Where are the electrons of U³⁸⁺?

U³⁸⁺ (xenon-like uranium) has 54 electrons and a fixed nucleus, with H = Σᵢ(−½∇ᵢ² − 92/rᵢ) + W (continuum, nonrelativistic, atomic units), where W sums 1/rᵢⱼ over 1431 pairs. Let n count the electrons within R of the nucleus. Bound ⟨n⟩ in an exact ground state, of energy E, for R = 0.022, 0.074, 0.2, 0.39 and 0.56 bohr.

Bounds are rounded outwards (lower ones down, upper ones up). The gap and percentages come from the printed numbers.

The Hartree–Fock determinant [Kr] 4d¹⁰ 4f⁸ ⁷F gives E ≤ −24878. So for any number t, a lower bound L on H + tn gives, in the ground state, t⟨n⟩ ≥ L − E ≥ L + 24878. Smearing the 54 electrons to Gaussians of width s lowers their repulsion, and their difference from a screening charge (charges q shaped like exp(−r²/a²)) has a positive Coulomb energy. Dropping that square gives Onsager's inequality W ≥ Σᵢu(rᵢ) − D, with u(r) = maxₛ[Σq erf(r/√(a² + s²))/r − 1/(√(2π)s)] and D = ΣΣqq′/√(π(a² + a′²)). That leaves independent electrons, whose lowest levels we add up. At t = 0, (q, a) = (1.7, 0.016), (5.6, 0.044), (15.3, 0.11), (31.1, 0.28) gives D ≤ 6583.81 (the unrounded sum of self-energies near 72.1, 284, 849, 1378 and cross terms near 229, 264, 213, 816, 693, 1785). At a few radii, with one term for each Gaussian and the smeared electron's self-energy last, adding the terms as rounded:

r | best s | u(r) | screened charge 92 − ru
0.01 | 0.011 | 91 + 137 + 156 + 125 − 36 = 473 | 87.3
0.02 | 0.014 | 69 + 129 + 154 + 125 − 28 = 449 | 83.0
0.05 | 0.023 | 33.6 + 94.7 + 144.1 + 123.6 − 17.3 = 378.7 | 73.1
0.1 | 0.036 | 17.0 + 55.3 + 119.1 + 119.3 − 11.1 = 299.6 | 62.0
0.2 | 0.063 | 8.5 + 28.0 + 74.5 + 105.1 − 6.3 = 209.8 | 50.0
0.5 | 0.16 | 3.40 + 11.20 + 30.59 + 60.44 − 2.49 = 103.14 | 40.4
1 | 0.41 | 1.70 + 5.60 + 15.29 + 30.96 − 0.97 = 52.58 | 39.4

Lower bounds on the filled levels of −½∇² − 92/r + u are 1s² −3775.40, 2s² −704.52, 2p⁶ −685.26, 3s² −218.07, 3p⁶ −208.42, 3d¹⁰ −190.05, 4s² −90.37, 4p⁶ −85.80, 4d¹⁰ −77.25, 4f⁸ −65.68, so E ≥ −18652.04 − 6583.81 ≥ −25236. That gap, 358 or 1.4% of the upper bound's size, gets divided by t, so t can't be small, while a large t distorts the atom.

The term tn is a barrier of radius R for t > 0, which bounds the count from below, and a well for t < 0, which bounds it from above. The screening is refitted each time. The table has the best t tried from a round series, and, if that gives information, a smaller and a larger one.

R | t | L | count
0.022 | 1000 | −23323 | ≥ 1.5
0.022 | 2000 | −21642 | ≥ 1.6
0.022 | 5000 | −18421 | ≥ 1.2
0.022 | −700 | −26722 | ≤ 2.7
0.022 | −1500 | −28594 | ≤ 2.5
0.022 | −3000 | −32789 | ≤ 2.7
0.074 | 150 | −23795 | ≥ 7.2
0.074 | 300 | −22476 | ≥ 8.0
0.074 | 700 | −19710 | ≥ 7.3
0.074 | −150 | −26810 | ≤ 12.9
0.074 | −300 | −28536 | ≤ 12.2
0.074 | −700 | −34027 | ≤ 13.1
0.2 | 70 | −23355 | ≥ 21.7
0.2 | 150 | −21452 | ≥ 22.8
0.2 | 300 | −19093 | ≥ 19.2
0.2 | −50 | −26696 | ≤ 36.4
0.2 | −100 | −28302 | ≤ 34.3
0.2 | −200 | −32036 | ≤ 35.8
0.39 | 20 | −24340 | ≥ 26.9
0.39 | 50 | −23155 | ≥ 34.4
0.39 | 100 | −21526 | ≥ 33.5
0.39 | −150 | −32910 | ≤ 53.6
0.39 | −300 | −40899 | ≤ 53.5
0.39 | −700 | −62387 | ≤ 53.6
0.56 | 20 | −24183 | ≥ 34.7
0.56 | 50 | −22761 | ≥ 42.3
0.56 | 100 | −21011 | ≥ 38.6
0.56 | −1000 | −79166 | ≤ 54.3 (no information)

For the barrier of height 150 and radius 0.2, (q, a) = (1.9, 0.017), (7.2, 0.051), (9, 0.14), (35.6, 0.32) gives D ≤ 5381.56 and, per electron, the lower bounds 1s² −3683.49, 2s² −601.63, 2p⁶ −584.78, 3s² −157.33, 3p⁶ −142.73, 3d¹⁰ −112.79, 4s² −76.01, 4p⁶ −70.99, 4f¹⁴ −61.92, 4d⁴ −61.89, so H + tn ≥ −16070.26 − 5381.56 ≥ −21452. Hence ⟨n⟩ ≥ (−21452 + 24878)/150 ≥ 22.8. Keeping the screening of t = 0 would give only 21.5.

For the well of depth 100 and radius 0.2, (q, a) = (1.5, 0.015), (5.6, 0.042), (27.2, 0.13), (19.6, 0.27) gives D ≤ 7601.54 and, per electron, the lower bounds 1s² −3841.81, 2s² −773.16, 2p⁶ −753.31, 3s² −274.40, 3p⁶ −267.91, 3d¹⁰ −255.14, 4s² −93.51, 4p⁶ −88.79, 4f¹⁴ −85.52, 4d⁴ −81.34, so H + tn ≥ −20699.86 − 7601.54 ≥ −28302. Hence ⟨n⟩ ≤ (−28302 + 24878)/(−100) ≤ 34.3. Keeping the screening of t = 0 would give only 35.2.

Taking the best rows, and that the count lies between 0 and 54:

R | subshells with ⟨r⟩ < R | determinant's count | certified count | enclosed charge 92 − ⟨n⟩
0.022 | 1s | 2.0 | 1.6 to 2.5 | 89.5 to 90.4
0.074 | 1s 2s 2p | 9.9 | 8.0 to 12.2 | 79.8 to 84.0
0.2 | 1s 2s 2p 3s 3p 3d | 27.9 | 22.8 to 34.3 | 57.7 to 69.2
0.39 | 1s 2s 2p 3s 3p 3d 4s 4p 4d 4f | 46.0 | 34.4 to 53.5 | 38.5 to 57.6
0.56 | 1s 2s 2p 3s 3p 3d 4s 4p 4d 4f | 53.0 | 42.3 to 54.0 | 38.0 to 49.7

The intervals span 45%, 42%, 41%, 42% and 22% of the determinant's counts. On average at most 11.7 electrons lie beyond 0.56 bohr.